An expectation value from energy bounds for a well with exponential walls

(a) A particle on the line has H = −d²/dx² + V with V = 2e^(−2x) + (1/2)e^(2x) (ħ²/2m = 1). E₀ is its lowest energy. Enclose ⟨e^(2x)⟩₀, the average in the eigenstate of energy E₀.
(b) As in (a), with V = 2e^(−2x) + e^(2x).
(c) As in (a), with V = 2e^(−2x) + 4e^(2x).

Bounds are rounded outwards (lower ones down, upper ones up). Gaps and percentages come from the rounded numbers as printed.

(a) Put y = e^(−x) > 0, so that y′ = −y and V = 2y² + 1/(2y²).

If H + λO ≥ e, then E₀ + λ⟨O⟩₀ ≥ e. With an upper bound on E₀, each sign of λ bounds ⟨O⟩₀ from one side. Here O = 1/y². Take ψ = φ = y³ e^(−4y), so that ψ′/φ = 4y − 3. Averaging over the normalized φ², ⟨yⁿ⁺¹⟩/⟨yⁿ⟩ = (n + 6)/8, so ⟨1/y²⟩ = 16/5, ⟨y⟩ = 3/4 and ⟨y²⟩ = 21/32. Then
  kinetic = ⟨16y² − 24y + 9⟩ = 21/2 − 18 + 9 = 3/2
  potential = ⟨2y² + 1/(2y²)⟩ = 21/16 + 8/5 = 233/80
and E₀ ≤ 3/2 + 233/80 = 353/80 < 4.42.

For real W(x), integrating ‖ψ′ + Wψ‖² by parts gives H = A†A + U, with A = d/dx + W and U = V + W′ − W². As A†A ≥ 0, H ≥ inf U, and a number lies under U if the difference can be written with no negative term.

With λ = 1/2, V becomes 2y² + 1/y². For W = 1/y − 7y/5,
  W′ = 7y/5 + 1/y and W² = 49y²/25 − 14/5 + 1/y²
  U = y²/25 + 7y/5 + 14/5 + 1/y
  y(U − 83/16) = y³/25 + 7y²/5 − 191y/80 + 1 = (y − 3/4)²(y/25 + 29/50) + (22/25)(y − 7/8)² ≥ 0
so H + (1/2)O ≥ 83/16 > 5.18. Hence ⟨O⟩₀ ≥ (83/16 − 4.4125)/(1/2) = 31/20 = 1.55.

With λ = −1/4, V becomes 2y² + 1/(4y²). For W = 1/(2y) − 7y/5,
  W′ = 7y/5 + 1/(2y) and W² = 49y²/25 − 7/5 + 1/(4y²)
  U = y²/25 + 7y/5 + 7/5 + 1/(2y)
  y(U − 46/15) = y³/25 + 7y²/5 − 5y/3 + 1/2 = (25/18)(y − 3/5)² + y³/25 + y²/90 ≥ 0
so H − (1/4)O ≥ 46/15 > 3.06. Hence ⟨O⟩₀ ≤ (46/15 − 4.4125)/(−1/4) = 323/60 < 5.39.

So 1.55 ≤ ⟨e^(2x)⟩₀ ≤ 5.39, a gap of 118% of the observable's standard deviation (3.25). Numerically (uncertified) ⟨e^(2x)⟩₀ ≈ 3.009. On the same scale the lower bound misses it by 45%, and the upper by 73%.

(b) Put y = e^(−x) > 0, so that y′ = −y and V = 2y² + 1/y².

Take ψ = φ = y³ e^(−3y), so that ψ′/φ = 3y − 3. Averaging over the normalized φ², ⟨yⁿ⁺¹⟩/⟨yⁿ⟩ = (n + 6)/6, so ⟨1/y²⟩ = 9/5, ⟨y⟩ = 1 and ⟨y²⟩ = 7/6. Then
  kinetic = ⟨9y² − 18y + 9⟩ = 21/2 − 18 + 9 = 3/2
  potential = ⟨2y² + 1/y²⟩ = 7/3 + 9/5 = 62/15
and E₀ ≤ 3/2 + 62/15 = 169/30 < 5.64.

With λ = 1, V becomes 2y² + 2/y². For W = 7/(5y) − 7y/5,
  W′ = 7y/5 + 7/(5y) and W² = 49y²/25 − 98/25 + 49/(25y²)
  U = y²/25 + 7y/5 + 98/25 + 7/(5y) + 1/(25y²)
  y²(U − 34/5) = y⁴/25 + 7y³/5 − 72y²/25 + 7y/5 + 1/25 = (y − 1)²(y²/25 + 37y/25 + 1/25) ≥ 0
so H + O ≥ 34/5 = 6.8. Hence ⟨O⟩₀ ≥ (34/5 − 169/30) = 7/6 > 1.16.

With λ = −1/2, V becomes 2y² + 1/(2y²). For W = 7/(10y) − 7y/5,
  W′ = 7y/5 + 7/(10y) and W² = 49y²/25 − 49/25 + 49/(100y²)
  U = y²/25 + 7y/5 + 49/25 + 7/(10y) + 1/(100y²)
  y²(U − 79/20) = y⁴/25 + 7y³/5 − 199y²/100 + 7y/10 + 1/100 = y(y − 7/10)²(y/25 + 182/125) + (18/625)(y − 7/30)² + 527/62500 ≥ 0
so H − (1/2)O ≥ 79/20 = 3.95. Hence ⟨O⟩₀ ≤ (79/20 − 169/30)/(−1/2) = 101/30 < 3.37.

So 1.16 ≤ ⟨e^(2x)⟩₀ ≤ 3.37, a gap of 112% of the observable's standard deviation (1.98). Numerically (uncertified) ⟨e^(2x)⟩₀ ≈ 2.013. On the same scale the lower bound misses it by 43%, and the upper by 69%.

(c) Put y = e^(−x) > 0, so that y′ = −y and V = 2y² + 4/y².

Take ψ = φ = y⁴ e^(−3y), so that ψ′/φ = 3y − 4. Averaging over the normalized φ², ⟨yⁿ⁺¹⟩/⟨yⁿ⟩ = (n + 8)/6, so ⟨1/y²⟩ = 6/7, ⟨y⟩ = 4/3 and ⟨y²⟩ = 2. Then
  kinetic = ⟨9y² − 24y + 16⟩ = 18 − 32 + 16 = 2
  potential = ⟨2y² + 4/y²⟩ = 4 + 24/7 = 52/7
and E₀ ≤ 2 + 52/7 = 66/7 < 9.429.

With λ = 4, V becomes 2y² + 8/y². For W = 14/(5y) − 7y/5,
  W′ = 7y/5 + 14/(5y) and W² = 49y²/25 − 196/25 + 196/(25y²)
  U = y²/25 + 7y/5 + 196/25 + 14/(5y) + 4/(25y²)
  y²(U − 191/16) = y⁴/25 + 7y³/5 − 1639y²/400 + 14y/5 + 4/25 = (y − 17/12)²(y²/25 + 227y/150 + 63/800) + (1/32)(y − 1/4)² + 17y/10800 ≥ 0
so H + 4O ≥ 191/16 > 11.937. Hence ⟨O⟩₀ ≥ (191/16 − 66/7)/4 = 281/448 > 0.627.

With λ = −2, V becomes 2y² + 2/y². For W = 7/(5y) − 7y/5,
  W′ = 7y/5 + 7/(5y) and W² = 49y²/25 − 98/25 + 49/(25y²)
  U = y²/25 + 7y/5 + 98/25 + 7/(5y) + 1/(25y²)
  y²(U − 34/5) = y⁴/25 + 7y³/5 − 72y²/25 + 7y/5 + 1/25 = (y − 1)²(y²/25 + 37y/25 + 1/25) ≥ 0
so H − 2O ≥ 34/5 = 6.8. Hence ⟨O⟩₀ ≤ (34/5 − 66/7)/(−2) = 46/35 < 1.315.

So 0.627 ≤ ⟨e^(2x)⟩₀ ≤ 1.315, a gap of 92% of the observable's standard deviation (0.748). Numerically (uncertified) ⟨e^(2x)⟩₀ ≈ 0.9181. On the same scale the lower bound misses it by 39%, and the upper by 53%.